The scattering parameter of the finite-range potential (1 − r⁶)² in two dimensions, |m| = 1, bounded by its Born series

In the continuum in two dimensions, H = −∇² + g v(r) (ħ = 1, mass ½), with v(r) = (1 − r⁶)² for r < 1 and v = 0 beyond. At zero energy and |m| = 1 the radial function R approaches r − a/r. How tightly do N Born terms confine a at g = −5.5 and g = 15, and what changes with |m| = 2?

Bounds are rounded outwards (lower ones down, upper ones up), as is the limit on the eigenvalues x, but coefficients in formulas go to the nearest. Percentages, except shares of μ, come from the printed numbers.

Expand R/r = Σ(−g)ⁿfₙ from the free solution f₀ = 1. Later orders are bounded and solve −fₙ₊₁″ − 3fₙ₊₁′/r = v fₙ with fₙ₊₁′(1) = −2fₙ₊₁(1). Then a = m₀g − m₁g² + m₂g³ − …, with mₙ = fₙ₊₁(1).

v f₀ = 1 − 2r⁶ + r¹²
f₁ = 9/56 − r²/8 + r⁸/40 − r¹⁴/224
m₀ = 9/160 = 0.05625
v f₁ = 9/56 − r²/8 − 9r⁶/28 + 11r⁸/40 + 9r¹²/56 − 201r¹⁴/1120 + 19r²⁰/560 − r²⁶/224
f₂ = 262683/13798400 − 9r²/448 + r⁴/192 + 9r⁸/2240 − 11r¹⁰/4800 − 9r¹⁴/12544 + 67r¹⁶/107520 − 19r²²/295680 + r²⁸/188160
m₁ = 11/1920 ≈ 0.005729167
m₂ ≈ 0.0006123675, m₃ ≈ 0.00006596171, m₄ ≈ 7.115329×10⁻⁶, m₅ ≈ 7.677495×10⁻⁷

These are moments of a positive measure μ on the eigenvalues x of the Birman–Schwinger kernel K = √v (−∇²)⁻¹ √v, and a = ∫ g dμ/(1 + gx). Here Tr K = 9/56 ≈ 0.16071 and Tr K² = 12069/985600 ≈ 0.012245, which exceeds each x², so 0 < x < 1/9. For g > −9, Jensen's inequality for dμ shows that (9g/160)/(1 + 11g/108) is below a for repulsion and above it for attraction. For x dμ it gives a ≤ 9g/160 − (11g²/1920)/(1 + 0.106886g). For (1 − 9x)dμ, whose mean is (m₁ − 9m₂)/(m₀ − 9m₁) ≈ 0.0464767, it gives a ≥ 0.00805814g/(1 + 0.0464767g) + 0.0481919g/(1 + g/9). With m₀m₂ − m₁² ≈ 1.6223×10⁻⁶, m₀m₃ − m₁m₂ ≈ 2.0199×10⁻⁷ and m₁m₃ − m₂² ≈ 2.9117×10⁻⁹, the two-point Gauss rule sharpens the first formula to (9g/160 + 0.00127437g²)/(1 + 0.124507g + 0.00179477g²). Decimals are shown rounded, while these formulas, the Born sums and the bounds use unrounded ones. The tables use such rules for N moments, fixing nodes at the ends of the range as needed (Radau, Lobatto), and gaps are relative to a as found by direct integration.

At g = −5.5 the sector has no bound state, since 5.5 < 9:
N | Born sum | lower | upper | gap
1 | −0.3094 | −0.796 | −0.309 | 66%
2 | −0.4827 | −0.756 | −0.703 | 7.2%
3 | −0.5846 | −0.7412 | −0.7298 | 1.6%
4 | −0.6449 | −0.7354 | −0.732947 | 0.33%
5 | −0.6807 | −0.733104 | −0.7330106 | 0.013%
6 | −0.7020 | −0.7330169 | −0.733013200 | 0.00050%
Direct integration (uncertified) gives −0.733013232, so the four-term sum misses by 12% and the Gauss rule by 0.0090%.

At g = 15 the series diverges, its radius being below m₀/m₁ ≈ 9.818:
N | Born sum | lower | upper | gap
1 | 0.8438 | 0.316 | 0.844 | 153%
2 | −0.4453 | 0.333 | 0.361 | 8.1%
3 | 1.621 | 0.3422 | 0.3486 | 1.9%
4 | −1.718 | 0.34556 | 0.3470 | 0.42%
5 | 3.685 | 0.345607 | 0.345677 | 0.020%
6 | −5.060 | 0.34566587 | 0.3456720 | 0.0018%
Direct integration (uncertified) gives 0.34566615, so the upper bound has 93% of the slack at N = 4.

With |m| = 2, R approaches r² − a/r², R/r² = Σ(−g)ⁿfₙ, f₀ = 1 and −fₙ₊₁″ − 5fₙ₊₁′/r = v fₙ with fₙ₊₁′(1) = −4fₙ₊₁(1):
v f₀ = 1 − 2r⁶ + r¹²
f₁ = 9/112 − r²/12 + r⁸/48 − r¹⁴/252
m₀ = 1/72 ≈ 0.01388889
v f₁ = 9/112 − r²/12 − 9r⁶/56 + 3r⁸/16 + 9r¹²/112 − 65r¹⁴/504 + 29r²⁰/1008 − r²⁶/252
f₂ = 5813/1379840 − 3r²/448 + r⁴/384 + 3r⁸/1792 − 3r¹⁰/2240 − r¹⁴/3136 + 13r¹⁶/32256 − 29r²²/576576 + r²⁸/225792
m₁ = 23/46592 ≈ 0.0004936470
m₂ ≈ 0.00001968966, m₃ ≈ 8.071745×10⁻⁷
Now Tr K = 9/112 ≈ 0.080357 and Tr K² = 97/49280 ≈ 0.0019683, so 0 < x < 1/22. For g > −22, 0.00540140g/(1 + 0.0199674g) + 0.00848749g/(1 + g/22) ≤ a ≤ g/72 − (23g²/46592)/(1 + 0.0398861g). At g = −5.5 that is −0.095615 ≤ a ≤ −0.095518, around the integrated −0.09555353, a gap of 0.10% instead of 1.6%. The Gauss rule (g/72 + 0.000201733g²)/(1 + 0.0500674g + 0.000361867g²) gives a ≤ −0.09555295. Numerically, the largest x is 1/24.12 instead of 1/9.267, and its share of μ 81% instead of 93%.